Delsarte–Yudin and Cohn–Woo three-point bounds for 7 axes on ℝP³ with the logarithmic repulsion −ln r

N = 7 undirected axes in ℝ⁴ act as classical particles. Two at an angle θ have the distance r = sin θ. (As unit quaternions they are orientations of a rigid body, and θ is half the rotation angle.) The energy E sums −ln r over all 21 pairs, and E₀ is its minimum.

Bounds are rounded outwards (lower ones down, upper ones up). The percentages that pairs and triples leave or close come from the printed bounds.

With t = cos²θ, a pair has f(t) = −½ ln(1 − t). The zonal polynomials of ℝP³ are P₁ = (4t − 1)/3, P₂ = (16t² − 12t + 1)/5, P₃ = (64t³ − 80t² + 24t − 1)/7, P₄ = (256t⁴ − 448t³ + 240t² − 40t + 1)/9, … By the addition theorem, each structure factor S_k = 1 + (2/7) Σ_pairs P_k(t) is a sum of squares. For h = Σ c_k P_k,
E = 24.5 c₀ − 3.5 h(1) + Σ_pairs (f − h) + 3.5 Σ_(k≥1) c_k S_k,
so E₀ ≥ 24.5 c₀ − 3.5 h(1) if h ≤ f and c₁, c₂, … ≥ 0.

Where should h touch f? The uniform moments are ⟨t^j⟩ = 1/4, 1/8, … If S₁ to S_m vanished, a particle's 6 partners would have Σ t^j = 7⟨t^j⟩ − 1 = 3/4, −1/8, … up to j = m. Rule m, the Gauss or Radau quadrature for these sums, puts w partners at each root t of a polynomial. As f's derivatives are nonnegative, its Hermite interpolant there is an h ≤ f. Each has c_k ≥ 0, and proves E₀ ≥ 3.5 Σ w f. The last column is the rule's own 1 + Σ w P_(m+1)(t), which no real configuration can make negative. All entries are calculated from the unrounded t and w.
m | polynomial | t (w) | f(t) | lower bound | S_(m+1)
1 | 8t − 1 | 1/8 (6) | 0.06677 | 1.4020 | 0.70
At m = 2, the rule has a root outside (0, 1). Rule 1 has S₃ = 1.8, S₄ = 0.29, S₅ = 1.4, S₆ = 0.99, S₇ = 0.72, and nothing negative up to k = 12, so by duality those degrees add nothing.

The tangent at t = 0.1 is, to 5 decimals,
h = 0.05268 + 0.55556(t − 0.1)
= −0.00288 + 0.55556t
= 0.13601 + 0.41667 P₁.
Here f − h = (t − 0.1)² f⁽²⁾(ξ)/2 ≥ 0, h(1) = 0.55268 and E₀ ≥ 1.397.

Rule 1 needs equiangular axes with Σ_z (x·z)(z·y) = (7/4) x·y. Among the 5 triangles on a pair, positive minus negative products of cosines would number (−1/4)/√t = −0.7071, so 2.146 would be positive, which isn't an integer. About one particle, each of its partners would see others at azimuthal cosines 0.261 (×2.146), −0.547 (×2.854), so (from the unrounded values) their structure factors on S² would start 0, 0, 1.43, 0.29, 1.8, 1.89, −0.43, first negative at k = 7.

For three distinct particles x, y, z let u = x·y, v = x·z, p = y·z − uv and q = (1 − u²)(1 − v²). The zonal polynomials of the azimuths about x become Q₀ = 1, Q₁ = p, Q₂ = (3p² − q)/2, Q₃ = (5p³ − 3pq)/2, Q₄ = (35p⁴ − 30p²q + 3q²)/8, Q₅ = (63p⁵ − 70p³q + 15pq²)/8, … Averaged over triples, for i, j of the parity of k, M_k[i, j] = 5⟨u^i v^j Q_k⟩ + ⟨u^(i+j) (1 − u²)^k⟩ is positive semidefinite, by the same addition theorem, and the Gram determinant requires q ≥ p². A semidefinite program adds this up to total degree D, and interval arithmetic verifies its bound.
D | moments | nearest shells t (w) with w > 0.06, uncertified | lower bound | seconds
8 | 14 | 0.13 (6) | no gain | 0.1
12 | 33 | 0.13 (6) | no gain | 0.2
16 | 63 | 0.001 (0.3), 0.06 (0.6), 0.12 (2.6), 0.16 (2.5) | 1.4121 | 0.8
20 | 107 | 0.004 (0.2), 0.04 (0.6), 0.12 (2.1), 0.15 (3.1) | 1.4122 | 8.4

The best of 1000 numerical descents has, numerically, 2 kinds of site (4 + 3). Its pairs lie at t = 0 (×3), 0.079 (×6), 0.180 (×12), where f = 0, 0.04106, 0.09911 (at the unrounded t). Its verified energy gives 1.4122 ≤ E₀ ≤ 1.4357. Random positions average 4.056, so the correlation energy (the amount that the upper bound saves) is 2.620. Pairs alone leave 1.3% of the correlation energy. Triples close 0% of that at D = 8, 0% at D = 12, 30.0% at D = 16 and 30.3% at D = 20, leaving 0.90%.

At D = 16 the gain over pairs (uncertified) falls to 46% without M₁ and 63% without M₂. It stays above 95% without any one of q ≥ p², M₀, M₃, M₄ and M₅. These tests don't cover the other constraints. At D = 20, S₁ to S₃ are 0, 0.73, 1.7 in the relaxed optimum (where 0 means under 10⁻⁴) and 0.0022, 0.78, 1.5 in the trial. On the trial, the certificate's slack comes from penalized triangles (65%), M₇ (13%), M₁ (10%), M₂ (10%) and smaller terms (2%). No pair's slack can exceed the gap, so interval bounds on it show that a ground state has every r ≥ 0.25.